Sharing the kinetic energy among the terms of the potential −2/√r + 2r + 10r^(3/2) + r³

In the continuum in three dimensions, H = −∇² + V(r) (ħ = 1, mass ½), with V(r) = −2/√r + 2r + 10r^(3/2) + r³. Bound the lowest level E for ℓ = 1, ℓ = 3 and ℓ = 5 by splitting H into four one-term problems. Errors, in brackets, are relative to the kinetic energy.

Bounds are rounded outwards (lower ones down, upper ones up), and the scaled levels ε are rounded down. Errors come from the printed numbers.

Give each term a share x of T = −∇². The lowest level of a sum is at least the sum of the lowest levels, which by scaling are 2^(4/3) ε/x^(1/3) for −2/√r, 2^(2/3) x^(1/3) ε for 2r, 10^(4/7) x^(3/7) ε for 10r^(3/2) and x^(3/5) ε for r³. Each ε is the level for coefficients of unit size. It depends on λ, where the centrifugal term is (λ² − ¼)/r². Validated node counts bound ε from below. The best shares make ⟨T⟩ equal in the pieces' own ground states. Next, λ²/r² can have its own shares y, so that a piece's kinetic part is proportional to x(−d²/dr² − 1/(4r²)) + yλ²/r², and its own λ is λ√(y/x). The best y make the pieces agree on ⟨1/r²⟩ too. Moments are uncertified, as is a piece's slack, which is its energy in the true state minus its lowest level. Errors are measured from the middle of the true level's interval.

For ℓ = 1, λ = 1.5, and the true level has 16.181740 < E < 16.181741, ⟨T⟩ ≈ 8.34 and ⟨1/r²⟩ ≈ 2.28. With ε = −0.286611, 3.36125, 4.25082 and 6.19185, equal shares give −1.146 + 3.361 + 8.747 + 2.695, or E ≥ 13.65 (30%), and ⟨T⟩ ≈ 1.53, 4.48, 15.0 and 6.47. Shares 0.0701, 0.0986, 0.6983 and 0.133 give −1.7516 + 2.4650 + 13.5851 + 1.8456, or E ≥ 16.144 (0.45%), with ⟨T⟩ ≈ 8.33, 8.33, 8.34 and 8.33, and ⟨1/r²⟩ ≈ 2.62, 2.34, 2.28 and 2.14. With both kinds of share:
term | x | y | own λ | ε | level | ⟨1/r²⟩ | share of slack
−2/√r | 0.039 | 0.0884 | 2.2583 | −0.233746 | −1.73685 | 2.28 | 43%
2r | 0.091 | 0.103 | 1.5958 | 3.45098 | 2.46401 | 2.29 | 7%
10r^(3/2) | 0.71 | 0.6916 | 1.4804 | 4.22162 | 13.58818 | 2.29 | 2%
r³ | 0.16 | 0.117 | 1.2827 | 5.57554 | 1.85677 | 2.28 | 48%
This sums to E ≥ 16.1721 (0.12%), so y removes 74% of the error. The radial function r exp(−½(r/b)²) has ⟨H⟩ ≈ 2.5/b² − 1.70461/√b + 3.00901b + 19.17686b^(3/2) + 4.51352b³. At b = 0.548 that is 8.3249 − 2.3027 + 1.6489 + 7.7794 + 0.7428, so E ≤ 16.194 (0.15%). The radial function r exp(−½(r/b)^1.9) has ⟨H⟩ ≈ 2.237004712/b² − 1.662439/√b + 3.175486b + 20.8248b^(3/2) + 5.37099b³. At b = 0.518 that is 8.336954 − 2.309834 + 1.644902 + 7.763820 + 0.746524, so E ≤ 16.18237 (0.0075%).

For ℓ = 3, λ = 3.5, and the true level has 29.245212 < E < 29.245213, ⟨T⟩ ≈ 14.1 and ⟨1/r²⟩ ≈ 0.903. With ε = −0.184006, 5.05092, 7.10007 and 12.2734, equal shares give −0.74 + 5.05 + 14.61 + 5.34, or E ≥ 24.2 (36%), and ⟨T⟩ ≈ 0.981, 6.73, 25.0 and 12.8. Shares 0.0339, 0.0827, 0.6854 and 0.198 give −1.4326 + 3.4932 + 22.5103 + 4.6448, or E ≥ 29.215 (0.21%), with ⟨T⟩ ≈ 14.1, 14.1, 14.1 and 14.1, and ⟨1/r²⟩ ≈ 0.978, 0.920, 0.906 and 0.873. With both kinds of share:
term | x | y | own λ | ε | level | ⟨1/r²⟩
−2/√r | 0.016 | 0.0385 | 5.4292 | −0.142409 | −1.424090 | 0.904
2r | 0.071 | 0.0859 | 3.8498 | 5.31683 | 3.494826 | 0.903
10r^(3/2) | 0.663 | 0.6896 | 3.5695 | 7.19526 | 22.489555 | 0.903
r³ | 0.25 | 0.186 | 3.0189 | 10.7516 | 4.679906 | 0.902
This sums to E ≥ 29.2401 (0.036%), so y removes 83% of the error. The radial function r³ exp(−½(r/b)^1.9) has ⟨H⟩ ≈ 3.9189592/b² − 1.378364/√b + 4.417368b + 33.560236b^(3/2) + 12.75108b³. At b = 0.527 that is 14.110731 − 1.898710 + 2.327953 + 12.839288 + 1.866289, so E ≤ 29.24556 (0.0025%).

For ℓ = 5, λ = 5.5, and the true level has 41.66576 < E < 41.66577, ⟨T⟩ ≈ 19.8 and ⟨1/r²⟩ ≈ 0.557. With ε = −0.141309, 6.49301, 9.76623 and 18.9161, equal shares give −0.57 + 6.49 + 20.10 + 8.23, or E ≥ 34.2 (38%), and ⟨T⟩ ≈ 0.754, 8.66, 34.5 and 19.8. Shares 0.0215, 0.0722, 0.6583 and 0.248 give −1.2806 + 4.2919 + 30.4325 + 8.1941, or E ≥ 41.637 (0.15%), with ⟨T⟩ ≈ 19.9, 19.8, 19.8 and 19.8, and ⟨1/r²⟩ ≈ 0.590, 0.566, 0.560 and 0.545. With both kinds of share:
term | x | y | own λ | ε | level | ⟨1/r²⟩
−2/√r | 0.0094 | 0.0235 | 8.6963 | −0.106764 | −1.27474 | 0.558
2r | 0.06 | 0.0744 | 6.1245 | 6.91075 | 4.29466 | 0.557
10r^(3/2) | 0.6206 | 0.6641 | 5.6895 | 10.0121 | 30.41997 | 0.557
r³ | 0.31 | 0.238 | 4.8191 | 16.6026 | 8.22230 | 0.557
This sums to E ≥ 41.6621 (0.019%), so y removes 87% of the error. The radial function r⁵ exp(−½(r/b)^1.9) has ⟨H⟩ ≈ 5.56073/b² − 1.23651/√b + 5.40391b + 45.09857b^(3/2) + 22.1971b³. At b = 0.53 that is 19.79612 − 1.69848 + 2.86407 + 17.40109 + 3.30464, so E ≤ 41.6675 (0.0088%).